How strongly is ⁴⁰Ca²⁺–⁸⁴Kr bound?

Let ρ = r/(2.9 Å) > 0 be the scaled separation in ⁴⁰Ca²⁺–⁸⁴Kr, and u = 1/ρ. At rotational quantum number J, in cm⁻¹,

H = −B d²/dρ² + BJ(J + 1)u² + V, B = 0.07405, V = −6740u⁴ − 6420u⁶ − 30280u⁸ + 71730u¹⁰ − 45300u¹² + 9390u¹⁴.

B belongs to the reduced mass 27.07 daltons. V was fitted to counterpoise-corrected CCSD(T) energies in a diffuse triple-zeta basis from 2.2 to 7.3 Å (rms error 0.7% of the depth), so its coefficients are not the true long-range constants. The rounded numbers define H, whose continuum starts at 0.

Bound the lowest energy E at J = 0, and find the highest J at which H has a negative eigenvalue. All claims are about this model, not about experiment.

Bounds, including the tabulated min U and any figure marked "at least" or "at most", are rounded outwards (lower ones down, upper ones up). The percentages below come from the printed numbers.

V is lowest at u = 1.0115 (r = 2.867 Å), so E ≥ −7634.85. The harmonic quantum there is 188.8. For any W(u), H = B(−d/dρ + W)(d/dρ + W) + U at J = 0, with U = V − 0.07405(W² + u² dW/du), so E ≥ min U. The wall 9390u¹⁴ keeps U bounded below only if W has degree at most 7, with a top coefficient of at most 357 in size. With a constant and one power, the bounds and their slack (the distance to the best upper bound below, −7540.8193) are:

W | min U | slack/zero-point energy (94.0)
320 − 320u | −7612 | 76%
320 − 314u² | −7587 | 49%
319 − 310u³ | −7564 | 25%
247 − 236.8u⁴ | −7561 | 21%
168 − 158.9u⁵ | −7573 | 34%
116 − 108u⁶ | −7584 | 46%
81 − 74u⁷ | −7594 | 57%

The best of these has U ≈ −4517.72 + 1922.31u⁴ + 70.14u⁵ − 6420.00u⁶ − 34432.30u⁸ + 71730.00u¹⁰ − 45300.00u¹² + 9390.00u¹⁴, with minima −4517.7 at u = 0, −7561.0 at u = 1.01 and −7541.0 at u = 1.32. Each row below adds the power for which the search found the highest bound (the time is for its last solution alone):

added | W | min U | slack | time
u⁷ | 319.277 − 347.5u⁴ + 39.4u⁷ | −7548.6 | 8.3% | 400 ms
u | 155.38497 + 328.7963u − 585.16027u⁴ + 113.22792u⁷ | −7540.8260 | 0.0071% | 700 ms

From above, ρ^1242 exp(−1253.9ρ) has ⟨uⁿ⟩ = 2507.8ⁿ(2484 − n)!/2484!. Its kinetic energy is 46.8893 and ⟨V⟩ = −7018.9902 − 6839.2323 − 33051.1585 + 80351.0579 − 52161.6060 + 11132.2494, so E ≤ −7540.790. With the same exponential, Ritz's method gives −7540.8191 with ρ^1241 to ρ^1244 and −7540.8193 with ρ^1239 to ρ^1248. The dissociation energy of ⁴⁰Ca²⁺–⁸⁴Kr thus lies in [7540.8193, 7540.8260] cm⁻¹, at least 98.7% of the well's depth. The harmonic level, min V plus half the quantum or −7540.45, is too high by at least 0.36.

Rotation unbinds the pair once 0.07405J(J + 1) + U/u² ≥ 0 everywhere. With W = 0, V/u² ≥ −8079.174, which rules out J ≥ 330. With W = 328u − 384u³,

U/u² ≈ −7990.8836 + 11998.7968u² − 17339.1168u⁴ − 30280.0000u⁶ + 71730.0000u⁸ − 45300.0000u¹⁰ + 9390.0000u¹² ≥ −8030.4548,

and 0.07405·329·330 = 8039.6085 rules out J ≥ 329. At J = 328, 60 powers of ρ give an energy of at most −15.5. So the last bound rotational level of ⁴⁰Ca²⁺–⁸⁴Kr has J = 328.

Gaps and ratios use the printed bounds unless stated. Intermediate decimals and uncertified values are each rounded from full precision, but the harmonic level uses the printed min V and quantum. The final lower bound is that of the W with 4 adjustable terms.